Casimir inequalities for a spin-½ Heisenberg strip with four sites and one square per cell

Each cell n ∈ ℤ has spins aₙ, bₙ, cₙ and dₙ of length ½ (ħ = 1), and

H = Σₙ [aₙ·bₙ + cₙ·dₙ + aₙ·cₙ + bₙ·dₙ + cₙ·aₙ₊₁].

Bound the ground-state energy per cell, e, in exact rationals by adding angular momenta.

Bounds and percentage ranges are rounded outwards (lower ends down, upper ends up). The gap and percentages come from the printed bounds.

Averaged over n, let x = ⟨aₙ·bₙ + cₙ·dₙ⟩/2, y = ⟨aₙ·cₙ⟩, z = ⟨bₙ·dₙ⟩ and u = ⟨cₙ·aₙ₊₁⟩, so that e = 2x + y + z + u. A block here is two groups of spins, with one coupling inside each and one between them. The pairs in a group of total length A add up to [A(A + 1) − Σs(s + 1)]/2, and groups of lengths A ≥ B have a scalar product in [−B(A + 1), AB]. A block's lowest level, averaged over its images under the lattice's symmetries, is a linear inequality on the means, and a linear program combines these.

Single bonds give x ≥ −3/4, y ≥ −3/4, z ≥ −3/4 and u ≥ −3/4, so e ≥ −3/2 − 3/4 − 3/4 − 3/4 = −15/4 = −3.75.

Blocks of three spins:
- a₁·(b₁ + c₁) ≥ −½×(1 + 1), so x + y ≥ −1 (the last optimum had −3/2).
- d₁·(b₁ + c₁) ≥ −½×(1 + 1), so x + z ≥ −1 (was −3/2).
- c₁·(d₁ + a₂) ≥ −½×(1 + 1), so x + u ≥ −1 (was −3/2).
- c₁·(a₁ + a₂) ≥ −½×(1 + 1), so y + u ≥ −1 (was −3/2).
Then e = (1/2)(x + y) + (x + z) + (1/2)(x + u) + (1/2)(y + u) ≥ −1/2 − 1 − 1/2 − 1/2 = −5/2 = −2.5. An optimal point is x = −1/2, y = −1/2, z = −1/2, u = −1/2.

Blocks of four spins:
- c₁·(a₁ + d₁ + a₂) ≥ −½×(3/2 + 1), so x + y + u ≥ −5/4 (was −3/2).
Then e = (x + y + u) + (x + z) ≥ −5/4 − 1 = −9/4 = −2.25. An optimal point is x = −1/4, y = −1/4, z = −3/4, u = −3/4. Such blocks of five or six gain nothing in x, y, z and u alone.

All two-group blocks of up to six among seven consecutive spins (ordered a₁, b₁, c₁, d₁, a₂, …), with 17 unknowns, stay at −9/4.

From above, take products of blocks in which two groups at full length are coupled to their least total spin. The projection theorem gives the moments, and a bond between blocks has their product. Periods of 1 and 2 cells were searched.
- Single spins, repeated every cell: point a₁, d₁ up and b₁, c₁ down. Then x = −1/4, y = −1/4, z = −1/4 and u = −1/4, so e ≤ −5/4 = −1.25.
- Pairs, repeated every cell: couple a₁ with b₁ to a singlet, so that ⟨a₁·b₁⟩ = −3/4; likewise c₁ with d₁. Then x = −3/4, y = 0, z = 0 and u = 0, so e ≤ −3/2 = −1.5.
- Up to five spins, repeated every cell: couple a₁ + d₁ (spin 1) with b₁ + c₁ (spin 1) to a singlet, so that, for example, ⟨a₁·b₁⟩ = −1/2. Then x = −1/2, y = −1/2, z = −1/2 and u = 0, so e ≤ −2.

Numerically, weighted clusters of 13 spins certify e ≥ −2.0997 (0.7 s for the best cluster tried), and a matrix-product state of bond dimension 32 certifies e ≤ −2.0914 (0.9 s). The gap between the rational bounds −9/4 and −2 is 0.250, about 12% of |e| ≈ 2.0914. By the numerical bounds, the rational lower bound's own error is 60 to 64% of that gap.

The matrix-product state has x = −0.470, y = −0.447, z = −0.501 and u = −0.203 (uncertified). Its excess over −9/4 is the sum of each inequality's slack times its multiplier:

inequality | slack | multiplier | product
x + y + u ≥ −5/4 | 0.130 | 1 | 0.130
x + z ≥ −1 | 0.029 | 1 | 0.029

These products, from the rounded means, add up to 0.159.

With coupling J on the u bonds, e = 2x + y + z + Ju. The inequalities above give:

J | optimal x, y, z, u | e ≥
0 to 1 | −1/4, −3/4, −3/4, −1/4 | −2 − (1/4)J
1 to 4 | −1/4, −1/4, −3/4, −3/4 | −3/2 − (3/4)J